Bazley against Temple for (Σ⁻, p̄, ¹⁴N)

With rounded mass ratios and Coulomb forces alone, (Σ⁻, p̄, ¹⁴N) has masses 5/4, 1 and 14 and charges −1, −1 and 7. In the 3D continuum (ħ = 1),
H = 0.4p₁² + p₂²/2 + p₃²/28 + 1/r₁₂ − 7/r₁₃ − 7/r₂₃.
E is the bottom of the spectrum at zero total momentum.

Final and intermediate bounds are rounded outwards (lower ones down, upper ones up), with the masses around a fixed centre rounded up. Gaps come from the printed bounds.

1. Bazley's projection. Since p₃² = (p₁ + p₂)² = p₁²/5 − p₂²/4 + (5/4)(0.8p₁ + p₂)², the kinetic energy is at least that of masses 1.23 and 1.02 around a fixed centre. Without 1/r₁₂ the ground state is exp(−8.61r₁₃ − 7.14r₂₃), at −30.135 − 24.99 = −441/8, and the next level is 18.7425 higher. That alone gives E ≥ −55.125. The bare ground state has ⟨r₁₂⟩ = 3/17.22 + 3/14.28 − (3·8.61² + 7·8.61·7.14 + 3·7.14²)/(2·(63/4)³) ≤ 0.2812, so by Cauchy–Schwarz 1/r₁₂ is at least 1/0.2812 times its projector. That lifts this one state and leaves the next level where it is.
E ≥ −441/8 + min(1/0.2812, 18.7425) ≥ −51.569. It also shows that H's second level is at least −36.383.

2. Unscreened exponents. For ψ = exp(−8.03r₁₃ − 6.53r₂₃),
Hψ/ψ = −8914253/175000 − 17/(7000r₁₃) − 1/(280r₂₃) + 1/r₁₂ − (524359/140000)·cos θ, with θ the angle at 3.
1/r₁₃ has mean and standard deviation 8.03, and 1/r₂₃ has 6.53; cos θ has mean 0 and variance 1/3. These are independent. Particle 2's cloud has the potential 1/r − (6.53 + 1/r)e^(−13.06r), and ⟨1/r₁₂²⟩ = ∫k dk/((1 + k²/257.9236)(1 + k²/170.5636))².
⟨1/r₁₂⟩ = 8.03·6.53·(8.03² + 3·8.03·6.53 + 6.53²)/14.56³ ≈ 4.492153
⟨1/r₁₂²⟩ = 2·52.4359²·107.1218/21.84² − 8·52.4359⁴·ln(8.03/6.53)/21.84³ ≈ 34.51272, so Var(1/r₁₂) ≈ 14.333
⟨1/(r₁₂r₁₃)⟩ = 8.03²·6.53·21.09/14.56² ≈ 41.88882, so their covariance is about 5.8168
⟨1/(r₁₂r₂₃)⟩ = 6.53²·8.03·22.59/14.56² ≈ 36.48677, so their covariance is about 7.1530
⟨cos θ/r₁₂⟩ = 52.4359²/14.56³ ≈ 0.89079
H's mean is −8914253/175000 − (17/7000)·8.03 − (1/280)·6.53 + 4.492153, between −46.490 and −46.489, so E ≤ −46.489. Its variance, about ((17/7000)·8.03)² + ((1/280)·6.53)² + (524359/140000)²/3 + 14.333 − (17/3500)·5.8168 − (1/140)·7.1530 − (524359/70000)·0.89079, is at most 12.26.
Temple's inequality, mean − variance/(second level − mean), gives E ≥ −46.490 − 12.26/(46.489 − 36.383) ≥ −47.704.

3. Screened exponents. For ψ = exp(−7.8r₁₃ − 6.2r₂₃),
Hψ/ψ = −41214/875 − 71/(350r₁₃) − 5/(14r₂₃) + 1/r₁₂ − (1209/350)·cos θ.
1/r₁₃ has mean and standard deviation 7.8, and 1/r₂₃ has 6.2.
⟨1/r₁₂⟩ = 7.8·6.2·(7.8² + 3·7.8·6.2 + 6.2²)/14³ ≈ 4.30658
⟨1/r₁₂²⟩ = 2·48.36²·99.28/22.4² − 8·48.36⁴·ln(7.8/6.2)/22.4³ ≈ 31.7356, so Var(1/r₁₂) ≈ 13.189
⟨1/(r₁₂r₁₃)⟩ = 7.8²·6.2·20.2/14² ≈ 38.8755, so their covariance is about 5.2842
⟨1/(r₁₂r₂₃)⟩ = 6.2²·7.8·21.8/14² ≈ 33.3487, so their covariance is about 6.6479
⟨cos θ/r₁₂⟩ = 48.36²/14³ ≈ 0.85229
H's mean is −41214/875 − (71/350)·7.8 − (5/14)·6.2 + 4.30658, between −46.592 and −46.591, so E ≤ −46.591. Its variance, about ((71/350)·7.8)² + ((5/14)·6.2)² + (1209/350)²/3 + 13.189 − (71/175)·5.2842 − (5/7)·6.6479 − (1209/175)·0.85229, is at most 11.80.
Temple's inequality gives E ≥ −46.592 − 11.80/(46.591 − 36.383) ≥ −47.748.

4. Retuned exponents, aimed at Temple's bound. For ψ = exp(−7.9r₁₃ − 6.4r₂₃),
Hψ/ψ = −687901/14000 − 81/(700r₁₃) − 1/(7r₂₃) + 1/r₁₂ − (632/175)·cos θ.
1/r₁₃ has mean and standard deviation 7.9, and 1/r₂₃ has 6.4.
⟨1/r₁₂⟩ = 7.9·6.4·(7.9² + 3·7.9·6.4 + 6.4²)/14.3³ ≈ 4.409855
⟨1/r₁₂²⟩ = 2·50.56²·103.37/21.45² − 8·50.56⁴·ln(7.9/6.4)/21.45³ ≈ 33.26232, so Var(1/r₁₂) ≈ 13.815
⟨1/(r₁₂r₁₃)⟩ = 7.9²·6.4·20.7/14.3² ≈ 40.43267, so their covariance is about 5.5948
⟨1/(r₁₂r₂₃)⟩ = 6.4²·7.9·22.2/14.3² ≈ 35.12917, so their covariance is about 6.9061
⟨cos θ/r₁₂⟩ = 50.56²/14.3³ ≈ 0.87419
H's mean is −687901/14000 − (81/700)·7.9 − (1/7)·6.4 + 4.409855, between −46.555 and −46.554, so E ≤ −46.554. Its variance, about ((81/700)·7.9)² + ((1/7)·6.4)² + (632/175)²/3 + 13.815 − (81/350)·5.5948 − (2/7)·6.9061 − (1264/175)·0.87419, is at most 10.26.
Temple's inequality gives E ≥ −46.555 − 10.26/(46.554 − 36.383) ≥ −47.564.

Result: −47.564 ≤ E ≤ −46.591. Relative to the trial state's total binding, 46.591, the gaps are 18.3% (no repulsion), 10.7% (Bazley), 2.4% (Temple, unscreened exponents), 2.5% (Temple, screened exponents) and 2.1% (Temple, retuned exponents). A large basis gives −46.639 (uncertified), 0.925 above the lower bound and 0.048 below the upper. By Eckart's inequality, the ground state's weight in exp(−7.8r₁₃ − 6.2r₂₃) is at least (46.591 − 36.383)/(47.564 − 36.383) ≥ 0.912.